# Second-order perturbation theory made rigorous with dressed annihilators: one B–C σ bond and two empty orbitals of the singlet [B]C

The singlet CH₃B (SMILES [B]C). Its heavy atoms lie along y. Bond lengths in Å: B–C 1.51. We keep 2 electrons in 4 localized RHF/6-31G orbitals, and freeze the other 12. Filled in the mean field: 1 = σ(B–C). Empty: 2 = px(B), 3 = pz(B), 4 = σ*(B–C).

H = Σ h_pq E_pq + ½ Σ (pq|rs) (E_pq E_rs − δ_qr E_ps), where E_pq = a†_p↑ a_q↑ + a†_p↓ a_q↓. It is defined by these rounded integrals, in units of 10 millihartree, with h_pq = h_qp and (pq|rs) = (qp|rs) = (rs|pq). Any others are zero.
h11 = −139, h22 = −64, h33 = −64, h44 = −37, h14 = 5
(11|11) = 68, (11|22) = 41, (11|33) = 41, (11|44) = 58, (22|22) = 48, (22|33) = 43, (22|44) = 42, (33|33) = 48, (33|44) = 42, (44|44) = 54
(12|12) = 2, (13|13) = 2, (14|14) = 12, (23|23) = 2, (24|24) = 3, (34|34) = 3
(11|14) = −5, (22|14) = 7, (33|14) = 7, (44|14) = −2
(12|24) = 2, (13|34) = 2

Proved bounds are rounded outwards, and the gaps between them come from the printed numbers. Means, estimates and other approximate numbers below are rounded one at a time, so a list of them can miss its exact total in the last digit, and one that shows as zero may just be small.

The aim is to bound the lowest energy E of 2 electrons from below. The plan, which follows Hastings, is to square operators that annihilate the ground state to first order in the repulsion. Write E12 for E_pq with p = 1 and q = 2, n1 = E11, T12 = E12 + E21, a1 = a_1↑ and |A|² = A†A.

## Normal order about the mean field

The mean-field determinant Φ = |2000⟩ has the energy −210, which is worked out below. Let i and j run over its filled orbitals and a and b over its empty ones, and count holes and excited electrons by x1 = 2 − n1, x2 = n2, x3 = n3 and x4 = n4. Then
H = −210 + F + V + V† + W,
where V = ½ Σ (ia|jb) E_ai E_bj excites two electrons:
V = E21² + E31² + 6 E41²
W is the rest of the repulsion, written with operators X_pq (p ≤ q) that give zero on Φ: the de-excitations E_ia, the T_ij and T_ab, and δn_p, which is n_p less its value in Φ. It is Σ (pq|rs) X_pq† X_rs, with a factor ½ on each term in which neither X is a de-excitation. That leaves a one-electron operator F. It is the Fock operator, measured from Φ,
71 x1 + 16 x2 + 16 x3 + 67 x4
less the self-repulsion that W gives to a single hole or excited electron, which is ½ Σ_k (ik|kj) or ½ Σ_c (ac|cb), summed over the orbitals on its own side:
F = 37 x1 − 10.5 x2 − 10.5 x3 + 37 x4

## A trial state

H is small enough to diagonalize numerically, so we use the ground state and its energy to choose a short trial state, allowing up to seven configurations and 26 determinants in all. For an upper bound, mix these configurations, where |2000⟩ means a†_1↑ a†_1↓ acting on the vacuum, and so on:
φ1 = |2000⟩
φ2 = |0002⟩
φ3 = |0200⟩ + |0020⟩
The determinant |2000⟩ has the energy −2·139 + 68 = −210. By the Slater–Condon rules, the lower triangle of ⟨φi|H + 210|φj⟩ is
φ1: 0
φ2: 12, 190
φ3: 4, 6, 264
Take ψ = 50 φ1 − 3 φ2 − φ3. Then ⟨ψ|H + 210|ψ⟩ = −1990 and ⟨ψ|ψ⟩ = 2511, so E ≤ −210 − 1990/2511 ≤ −210.79.

For comparison, second-order perturbation theory lowers the energy by Σ (ia|jb)(2 (ia|jb) − (ib|ja))/(ε_a + ε_b − ε_i − ε_j). With the diagonal of the Fock matrix as ε, and one term for each set of orbitals, that is 4/174 + 4/174 + 144/276 ≈ 0.57. It is an estimate, and not a bound in either direction.

## Dropping the rest of the repulsion

W gives zero on Φ, so dropping it costs nothing at first order. But it has to be nonnegative, and the factor ½, or the rounding of the integrals, can spoil that. Here |E12|² has the coefficient 2, T24² has 1.5 and each of their cross terms 2, whose square is more than the product. Add a little of some |X|², and pay for that out of F, using |E_ia|² ≤ x_i + x_a, δn_p² ≤ 2 x_p, and T_pq² ≤ 2 x_p + 2 x_q for two filled or two empty orbitals. Where W has some to spare, it can give to F instead, because an integer q has q² ≥ ±q. We tune these amounts numerically for the best bound, together with the weights of the squares in the next section.

Since the δn add up to zero, δn4 can be eliminated, and an exact Cholesky factorization of the coefficients then shows that
W + 0.3 δn4² + 0.5|E12|² + 0.5|E13|² + 0.2 T24² + 0.2 T34² − 2.4 δn1² − 1.2(δn1 + δn4)² ≥ 0.
Use (δn1 + δn4)² ≥ x1 − x4. The terms after W are at most −2.6 x1 + 0.9 x2 + 0.9 x3 + 2.6 x4, which comes out of F.

## Dressing the annihilators

To first order the ground state is (1 − ½ Σ t_iajb E_ai E_bj) Φ, for some amplitudes t. To that order it is annihilated by a_a + θ_a and by a_i† + θ_i, where
θ_a = Σ t_iajb a_i E_bj (summed over i, j, b) and θ_i = −Σ t_iajb a_a† E_bj (summed over a, j, b).
Square each of these with a weight w_p, and add its partner w_p |θ_p†|², and the same for spin down. The squares contain w_p x_p, which comes out of F. Their cross terms add up to exactly V + V† if
t_iajb = (ia|jb)/(w_i + w_a + w_j + w_b).
What remains is the anticommutator w_p (θ†θ + θθ†), in which the partner has cancelled the terms with six fermion operators. To bound it, expand θ = Σ c_m m, where each m is a different product of three operators that create holes or excited electrons. Each m†m + mm† is at most 1. If m and m′ have no factor in common, m† anticommutes with m′. If they share one or two factors, their cross terms are at most ½ |c c′| or |c c′| times the number of holes and excited electrons in the spin orbitals that they don't share.

The constants add up to the second-order formula with w_a in place of ε_a and −w_i in place of ε_i, so the weights should be as large as F allows. Its coefficients of x, after paying for W, are (39.6, −11.4, −11.4, 34.4). There are as many holes as excited electrons, so a chemical potential can move any amount from one side to the other. Only the sums w_i + w_a matter, and the tightest limit is about w1 + w2 ≤ 28.2. It can be worth exceeding a limit, but then the leftover one-electron operator goes negative, and that is paid for below. To avoid that, some must also be kept back for the cross terms, and a term b T_pq between two filled or two empty orbitals needs the amounts kept back from them to have a product of about b² or more. We alternate between tuning and adjusting what is kept back for the cross terms, and stop after three adjustments. Tuning the weights numerically, together with the changes to W, gives
w1 = 14, w2 = 14, w3 = 14, w4 = 59
The second-order formula then gives 4/56 + 4/56 + 144/146 ≈ 1.13.
With Σ for the sum over the two spins, and rounding up,
θ1 = −(2/56) a2†E21 − (2/56) a3†E31 − (12/146) a4†E41
14 Σ (θ1†θ1 + θ1θ1†) ≤ 0.27 + 0.06 x2 + 0.06 x3 + 0.09 x4
θ2 = (2/56) a1E21
14 Σ (θ2†θ2 + θ2θ2†) ≤ 0.04
θ3 = (2/56) a1E31
14 Σ (θ3†θ3 + θ3θ3†) ≤ 0.04
θ4 = (12/146) a1E41
59 Σ (θ4†θ4 + θ4θ4†) ≤ 0.8

Subtracting all this leaves the one-electron operator
25.6 x1 − 25.46 x2 − 25.46 x3 − 24.69 x4
It is zero in Φ. Filling the lowest eigenvectors of its matrix, with their eigenvalues bounded in exact arithmetic, shows that it is never below 0. Hence
E ≥ −210 − 0.27 − 0.04 − 0.04 − 0.8 = −211.15

The lower bound is at most 0.36 below the upper bound. Evaluating each nonnegative part in ψ shows where that slack lies.

| part | slack |
| --- | --- |
| the squares of the dressed operators | 0.10 |
| their partners | 0.00 |
| the bounds on the anticommutators | 0.02 |
| the dropped W, and the bounds on the terms added to it | 0.23 |
| the leftover one-electron operator | 0.01 |

We also tried keeping part of |E14|² back from W and dressing it too, but that raised the bound by only about 0.01, so we stay with the simpler proof. For such a try we roughly estimate each de-excitation's gain, and take up to four, in the order of their orbitals, from those whose estimates are over 8% of the largest.

## Result

So −211.15 ≤ E ≤ −210.79 is proved for this Hamiltonian. The window is 0.36 wide (about 3.6 millihartree), against the 0.79 by which the upper bound lies below the mean-field determinant. Diagonalizing in floating point gives E ≈ −210.81, which isn't part of the proof.

# The same method for one C–C σ bond and one C–N σ bond of aminoacetonitrile with its N1–C2 bond stretched to 1.65 Å

Aminoacetonitrile (C₂H₄N₂, SMILES NCC#N, with its heavy atoms numbered from the left), with its N1–C2 bond stretched from 1.46 to 1.65 Å. Bond lengths in Å: C2–C3 1.45. We keep 4 electrons in 4 localized RHF/cc-pVDZ orbitals, and freeze the other 26. Filled in the mean field: 1 = σ(C2–C3), 2 = σ(N1–C2). Empty: 3 = σ*(N1–C2), 4 = σ*(C2–C3).

H = Σ h_pq E_pq + ½ Σ (pq|rs) (E_pq E_rs − δ_qr E_ps), where E_pq = a†_p↑ a_q↑ + a†_p↓ a_q↓. It is defined by these rounded integrals, in units of 10 millihartree, with h_pq = h_qp and (pq|rs) = (qp|rs) = (rs|pq). Any others are zero.
h11 = −233, h22 = −208, h33 = −144, h44 = −129, h12 = −11, h13 = 5, h14 = −11, h23 = 15, h24 = −5, h34 = 5
(11|11) = 73, (11|22) = 37, (11|33) = 40, (11|44) = 66, (22|22) = 65, (22|33) = 61, (22|44) = 40, (33|33) = 62, (33|44) = 44, (44|44) = 66
(12|12) = 1, (13|13) = 2, (14|14) = 15, (23|23) = 17, (24|24) = 2, (34|34) = 3
(11|12) = 1, (11|14) = −3, (11|23) = −10, (11|24) = 3, (11|34) = −2, (22|12) = 2, (22|13) = −3, (22|14) = 7, (22|23) = 3, (22|34) = −1, (33|12) = 1, (33|13) = −2, (33|14) = 9, (33|23) = 1, (44|12) = 1, (44|14) = 1, (44|23) = −11, (44|24) = 2
(12|13) = −1, (12|14) = 1, (12|23) = −1, (12|24) = 1, (12|34) = −1, (13|14) = −1, (13|24) = −1, (13|34) = 2, (14|23) = −4, (14|24) = −1, (14|34) = 1, (23|24) = −1, (24|34) = −2

The aim is to bound the lowest energy E of 4 electrons from below.

## Normal order about the mean field

The mean-field determinant Φ = |2200⟩ has the energy −598, which is worked out below. Let i and j run over its filled orbitals and a and b over its empty ones, and count holes and excited electrons by x1 = 2 − n1, x2 = 2 − n2, x3 = n3 and x4 = n4. Then
H = −598 + F + V + V† + W,
where V = ½ Σ (ia|jb) E_ai E_bj excites two electrons:
V = E31² − E31E41 − E31E42 + 7.5 E41² − 4 E41E32 − E41E42 + 8.5 E32² − E32E42 + E42²
W is the rest of the repulsion, written with operators X_pq (p ≤ q) that give zero on Φ: the de-excitations E_ia, the T_ij and T_ab, and δn_p, which is n_p less its value in Φ. That leaves a one-electron operator F. It is the Fock operator, measured from Φ,
87 x1 + 70 x2 + 39 x3 + 66 x4 − 8 T12 − T14 − T23 + T34
less the self-repulsion that W gives to a single hole or excited electron, which is ½ Σ_k (ik|kj) or ½ Σ_c (ac|cb), summed over the orbitals on its own side:
F = 50 x1 + 37 x2 + 6.5 x3 + 31.5 x4 − 6.5 T12 − T14 − T23 + T34

## A trial state

H is small enough to diagonalize numerically, so we use the ground state and its energy to choose a short trial state, allowing up to seven configurations and 26 determinants in all. For an upper bound, mix these configurations, where |↑20↓⟩ means a†_1↑ a†_2↑ a†_2↓ a†_4↓ acting on the vacuum, and so on:
φ1 = |2200⟩
φ2 = |2020⟩
φ3 = |0202⟩
φ4 = |↑↑↓↓⟩ − 2|↑↓↑↓⟩ + |↑↓↓↑⟩ + |↓↑↑↓⟩ − 2|↓↑↓↑⟩ + |↓↓↑↑⟩
φ5 = |0022⟩
φ6 = |↑20↓⟩ − |↓20↑⟩
φ7 = |↑↓02⟩ − |↓↑02⟩
The determinant |2200⟩ has the energy −2·233 − 2·208 + 73 + 65 + 4·37 − 2·1 = −598. By the Slater–Condon rules, the lower triangle of ⟨φi|H + 598|φj⟩ is
φ1: 0
φ2: 17, 135
φ3: 15, 0, 211
φ4: −24, −18, −18, 2232
φ5: 0, 15, 17, −24, 350
φ6: −2, 0, 6, −12, 0, 234
φ7: 2, 0, −12, −18, 0, 4, 396
Take ψ = 100 φ1 − 12 φ2 − 7 φ3 + φ4 + φ5 + φ6 − φ7. Then ⟨ψ|H + 598|ψ⟩ = −34619 and ⟨ψ|ψ⟩ = 10210, so E ≤ −598 − 34619/10210 ≤ −601.39.

For comparison, second-order perturbation theory lowers the energy by Σ (ia|jb)(2 (ia|jb) − (ib|ja))/(ε_a + ε_b − ε_i − ε_j). With the diagonal of the Fock matrix as ε, and one term for each set of orbitals, that is 4/252 + 2/279 + 52/262 + 225/306 + 2/289 + 289/218 + 2/245 + 4/272 ≈ 2.31.

## Dropping the rest of the repulsion

W gives zero on Φ, so dropping it costs nothing at first order. But it has to be nonnegative, and the factor ½, or the rounding of the integrals, can spoil that. Here |E13|² has the coefficient 2, T34² has 1.5 and each of their cross terms 2, whose square is more than the product. Add a little of some |X|², and pay for that out of F, using |E_ia|² ≤ x_i + x_a, δn_p² ≤ 2 x_p, and T_pq² ≤ 2 x_p + 2 x_q for two filled or two empty orbitals. Where W has some to spare, it can give to F instead, because an integer q has q² ≥ ±q.

Since the δn add up to zero, δn4 can be eliminated, and an exact Cholesky factorization of the coefficients then shows that
W + 0.8 T12² + 0.7|E13|² + 0.9|E24|² + 1.2 T34² − 1.2 δn1² − δn2² − 0.2 δn4² ≥ 0.
The terms after W are at most 1.1 x1 + 1.5 x2 + 3.1 x3 + 3.1 x4, which comes out of F.

## Dressing the annihilators

The constants add up to the second-order formula with w_a in place of ε_a and −w_i in place of ε_i, so the weights should be as large as F allows. Its coefficients of x, after paying for W, are (48.9, 35.5, 3.4, 28.4). Only the sums w_i + w_a matter, and the tightest limit is about w2 + w3 ≤ 38.9. It can be worth exceeding a limit, but then the leftover one-electron operator goes negative, and that is paid for below. Tuning the weights numerically, together with the changes to W, gives
w1 = 18, w2 = 14, w3 = 14, w4 = 38
The second-order formula then gives 4/64 + 2/88 + 52/84 + 225/112 + 2/108 + 289/56 + 2/80 + 4/104 ≈ 7.96.
With Σ for the sum over the two spins, and rounding up,
θ1 = −(2/64) a3†E31 + (1/88) a3†E41 + (1/84) a3†E42 + (1/88) a4†E31 − (15/112) a4†E41 + (4/84) a4†E32 + (1/108) a4†E42
18 Σ (θ1†θ1 + θ1θ1†) ≤ 0.83 + 0.19 x1 + 0.23 x2 + 0.35 x3 + 0.33 x4
θ2 = (4/84) a3†E41 − (17/56) a3†E32 + (1/80) a3†E42 + (1/84) a4†E31 + (1/108) a4†E41 + (1/80) a4†E32 − (2/104) a4†E42
14 Σ (θ2†θ2 + θ2θ2†) ≤ 2.71 + 0.28 x1 + 0.24 x2 + 0.45 x3 + 0.47 x4
θ3 = (2/64) a1E31 − (1/88) a1E41 − (1/84) a1E42 − (4/84) a2E41 + (17/56) a2E32 − (1/80) a2E42
14 Σ (θ3†θ3 + θ3θ3†) ≤ 2.72 + 0.42 x1 + 0.4 x2 + 0.29 x3 + 0.33 x4
θ4 = −(1/88) a1E31 + (15/112) a1E41 − (4/84) a1E32 − (1/108) a1E42 − (1/84) a2E31 − (1/108) a2E41 − (1/80) a2E32 + (2/104) a2E42
38 Σ (θ4†θ4 + θ4θ4†) ≤ 1.71 + 0.63 x1 + 0.67 x2 + 0.5 x3 + 0.39 x4

Subtracting all this leaves the one-electron operator
29.38 x1 + 19.96 x2 − 12.19 x3 − 11.12 x4 − 6.5 T12 − T14 − T23 + T34
It is zero in Φ. Filling the lowest eigenvectors of its matrix, with their eigenvalues bounded in exact arithmetic, shows that it is never below −0.58. Hence
E ≥ −598 − 0.83 − 2.71 − 2.72 − 1.71 − 0.58 = −606.55

The lower bound is at most 5.16 below the upper bound.

| part | slack |
| --- | --- |
| the squares of the dressed operators | 2.70 |
| their partners | 0.09 |
| the bounds on the anticommutators | 0.15 |
| the dropped W, and the bounds on the terms added to it | 1.25 |
| the leftover one-electron operator | 0.96 |
| rounding of the total and of the rows above | 0.01 |

We also tried keeping parts of |E14|² and |E23|² back from W and dressing them too, but that raised the bound by only about 0.46, so we stay with the simpler proof.

## Result

So −606.55 ≤ E ≤ −601.39 is proved for this Hamiltonian. The window is 5.16 wide (about 52 millihartree), against the 3.39 by which the upper bound lies below the mean-field determinant. Diagonalizing in floating point gives E ≈ −601.47, which isn't part of the proof.

# The same method for one C–N σ bond and one N–H σ bond of the guanidinium ion with its N1–C–N4–H9 dihedral at 88°

The guanidinium ion (CH₆N₃⁺, SMILES NC(N)=[NH2+], with its heavy atoms numbered from the left), turned about its C–N4 bond so that the dihedral N1–C–N4–H9 is 88° (from 0°). Bond lengths in Å: C–N4 1.33; N4–H10 1.01. We keep 4 electrons in 4 delocalized RHF/6-31G orbitals, named by their main parts, and freeze the other 28. Filled in the mean field: 1 = σ(C–N4) + σ(N4–H10), 2 = σ(C–N4) − σ(N4–H10). Empty: 3 = σ*(N4–H10) − σ*(C–N4), 4 = σ*(N4–H10) + σ*(C–N4).

H = Σ h_pq E_pq + ½ Σ (pq|rs) (E_pq E_rs − δ_qr E_ps), where E_pq = a†_p↑ a_q↑ + a†_p↓ a_q↓. It is defined by these rounded integrals, in millihartree, with h_pq = h_qp and (pq|rs) = (qp|rs) = (rs|pq). Any others are zero.
h11 = −3082, h22 = −2616, h33 = −1669, h44 = −1630, h12 = 3, h13 = −246, h14 = 160, h23 = 180, h24 = 159, h34 = 44
(11|11) = 723, (11|22) = 581, (11|33) = 537, (11|44) = 643, (22|22) = 630, (22|33) = 579, (22|44) = 558, (33|33) = 616, (33|44) = 488, (44|44) = 671
(12|12) = 124, (13|13) = 82, (14|14) = 94, (23|23) = 108, (24|24) = 96, (34|34) = 68
(11|12) = 48, (11|13) = 95, (11|14) = −48, (11|23) = −86, (11|24) = −35, (11|34) = −61, (22|12) = −52, (22|13) = 55, (22|14) = −48, (22|23) = −31, (22|24) = −64, (22|34) = 34, (33|12) = −87, (33|13) = 56, (33|14) = −64, (33|23) = 23, (33|24) = −30, (33|34) = 52, (44|12) = 76, (44|13) = 57, (44|14) = −26, (44|23) = −95, (44|24) = −55, (44|34) = −53
(12|13) = −22, (12|14) = 25, (12|23) = −40, (12|24) = 16, (12|34) = −67, (13|14) = −49, (13|23) = −53, (13|24) = −52, (13|34) = −11, (14|23) = −12, (14|24) = 61, (14|34) = −23, (23|24) = 40, (23|34) = 44, (24|34) = −25

The aim is to bound the lowest energy E of 4 electrons from below.

## Normal order about the mean field

The mean-field determinant Φ = |2200⟩ has the energy −7967, which is worked out below. Let i and j run over its filled orbitals and a and b over its empty ones, and count holes and excited electrons by x1 = 2 − n1, x2 = 2 − n2, x3 = n3 and x4 = n4. Then
H = −7967 + F + V + V† + W,
where V = ½ Σ (ia|jb) E_ai E_bj excites two electrons:
V = 41 E31² − 49 E31E41 − 53 E31E32 − 52 E31E42 + 47 E41² − 12 E41E32 + 61 E41E42 + 54 E32² + 40 E32E42 + 48 E42²
W is the rest of the repulsion, written with operators X_pq (p ≤ q) that give zero on Φ: the de-excitations E_ia, the T_ij and T_ab, and δn_p, which is n_p less its value in Φ. That leaves a one-electron operator F. It is the Fock operator, measured from Φ,
1321 x1 + 948 x2 + 373 x3 + 582 x4 − T12 − T13 − T23 − T34
less the self-repulsion that W gives to a single hole or excited electron, which is ½ Σ_k (ik|kj) or ½ Σ_c (ac|cb), summed over the orbitals on its own side:
F = 897.5 x1 + 571 x2 + 31 x3 + 212.5 x4 − 3 T12 − T13 − T23 − 0.5 T34

## A trial state

H is small enough to diagonalize numerically, so we use the ground state and its energy to choose a short trial state, allowing up to seven configurations and 26 determinants in all. For an upper bound, mix these configurations, where |↑↓02⟩ means a†_1↑ a†_2↓ a†_4↑ a†_4↓ acting on the vacuum, and so on:
φ1 = |2200⟩
φ2 = |2020⟩
φ3 = |↑↑↓↓⟩ + |↑↓↑↓⟩ − 2|↑↓↓↑⟩ − 2|↓↑↑↓⟩ + |↓↑↓↑⟩ + |↓↓↑↑⟩
φ4 = |2002⟩
φ5 = |↑↓02⟩ − |↓↑02⟩
φ6 = |0202⟩
φ7 = |↑↓20⟩ − |↓↑20⟩
The determinant |2200⟩ has the energy −2·3082 − 2·2616 + 723 + 630 + 4·581 − 2·124 = −7967. By the Slater–Condon rules, the lower triangle of ⟨φi|H + 7967|φj⟩ is
φ1: 0
φ2: 108, 1788
φ3: 312, −402, 28068
φ4: 96, 68, −90, 2321
φ5: −122, 0, −456, 284, 5194
φ6: 94, 0, −402, 124, 84, 2816
φ7: 106, −140, 708, 0, 136, 0, 4588
Take ψ = 200 φ1 − 12 φ2 − 2 φ3 − 8 φ4 + 5 φ5 − 7 φ6 − 5 φ7. Then ⟨ψ|H + 7967|ψ⟩ = −928986 and ⟨ψ|ψ⟩ = 40405, so E ≤ −7967 − 928986/40405 ≤ −7989.9.

For comparison, second-order perturbation theory lowers the energy by Σ (ia|jb)(2 (ia|jb) − (ib|ja))/(ε_a + ε_b − ε_i − ε_j). With the diagonal of the Fock matrix as ε, and one term for each set of orbitals, that is 6724/3388 + 4802/3597 + 5618/3015 + 8896/3224 + 8836/3806 + 7442/3433 + 11664/2642 + 3200/2851 + 9216/3060 ≈ 21.0.

## Dropping the rest of the repulsion

W gives zero on Φ, so dropping it costs nothing at first order. But it has to be nonnegative, and the factor ½, or the rounding of the integrals, can spoil that. Add a little of some |X|², and pay for that out of F, using |E_ia|² ≤ x_i + x_a, δn_p² ≤ 2 x_p, and T_pq² ≤ 2 x_p + 2 x_q for two filled or two empty orbitals. Where W has some to spare, it can give to F instead, because an integer q has q² ≥ ±q.

Since the δn add up to zero, δn4 can be eliminated, and an exact Cholesky factorization of the coefficients then shows that
W + 8 δn1² + 11 δn3² + 27|E13|² + 8|E23|² + 22|E24|² + 4 T34² ≥ 0.
The terms after W are at most 43 x1 + 30 x2 + 65 x3 + 30 x4, which comes out of F.

## Dressing the annihilators

The constants add up to the second-order formula with w_a in place of ε_a and −w_i in place of ε_i, so the weights should be as large as F allows. Its coefficients of x, after paying for W, are (854.5, 541, −34, 182.5). Only the sums w_i + w_a matter, and the tightest limit is about w2 + w3 ≤ 507. It can be worth exceeding a limit, but then the leftover one-electron operator goes negative, and that is paid for below. Tuning the weights numerically, together with the changes to W, gives
w1 = 530, w2 = 216, w3 = 216, w4 = 435
The second-order formula then gives 6724/1492 + 4802/1711 + 5618/1178 + 8896/1397 + 8836/1930 + 7442/1616 + 11664/864 + 3200/1083 + 9216/1302 ≈ 51.2.
With Σ for the sum over the two spins, and rounding up,
θ1 = −(82/1492) a3†E31 + (49/1711) a3†E41 + (53/1178) a3†E32 + (52/1397) a3†E42 + (49/1711) a4†E31 − (94/1930) a4†E41 + (12/1397) a4†E32 − (61/1616) a4†E42
530 Σ (θ1†θ1 + θ1θ1†) ≤ 13.6 + 6.8 x1 + 8.7 x2 + 12.6 x3 + 13.1 x4
θ2 = (53/1178) a3†E31 + (12/1397) a3†E41 − (108/864) a3†E32 − (40/1083) a3†E42 + (52/1397) a4†E31 − (61/1616) a4†E41 − (40/1083) a4†E32 − (96/1302) a4†E42
216 Σ (θ2†θ2 + θ2θ2†) ≤ 12.8 + 5.5 x1 + 4.7 x2 + 9.7 x3 + 9.6 x4
θ3 = (82/1492) a1E31 − (49/1711) a1E41 − (53/1178) a1E32 − (52/1397) a1E42 − (53/1178) a2E31 − (12/1397) a2E41 + (108/864) a2E32 + (40/1083) a2E42
216 Σ (θ3†θ3 + θ3θ3†) ≤ 11.8 + 9 x1 + 9.2 x2 + 4.2 x3 + 4.9 x4
θ4 = −(49/1711) a1E31 + (94/1930) a1E41 − (12/1397) a1E32 + (61/1616) a1E42 − (52/1397) a2E31 + (61/1616) a2E41 + (40/1083) a2E32 + (96/1302) a2E42
435 Σ (θ4†θ4 + θ4θ4†) ≤ 13.2 + 12.6 x1 + 12.2 x2 + 7.5 x3 + 6.1 x4

Subtracting all this leaves the one-electron operator
290.6 x1 + 290.2 x2 − 284 x3 − 286.2 x4 − 3 T12 − T13 − T23 − 0.5 T34
It is zero in Φ. Filling the lowest eigenvectors of its matrix, with their eigenvalues bounded in exact arithmetic, shows that it is never below −0.5. Hence
E ≥ −7967 − 13.6 − 12.8 − 11.8 − 13.2 − 0.5 = −8018.9

The lower bound is at most 29.0 below the upper bound.

| part | slack |
| --- | --- |
| the squares of the dressed operators | 19.0 |
| their partners | 0.2 |
| the bounds on the anticommutators | 1.7 |
| the dropped W, and the bounds on the terms added to it | 7.3 |
| the leftover one-electron operator | 0.6 |
| rounding of the total and of the rows above | 0.2 |

We also tried keeping parts of |E13|², |E14|², |E23|² and |E24|² back from W and dressing them too, but tuning showed that little or nothing is worth keeping, so we stay with the simpler proof.

## Result

So −8018.9 ≤ E ≤ −7989.9 is proved for this Hamiltonian. The window is 29.0 millihartree wide, against the 22.9 by which the upper bound lies below the mean-field determinant. Diagonalizing in floating point gives E ≈ −7996.0, which isn't part of the proof.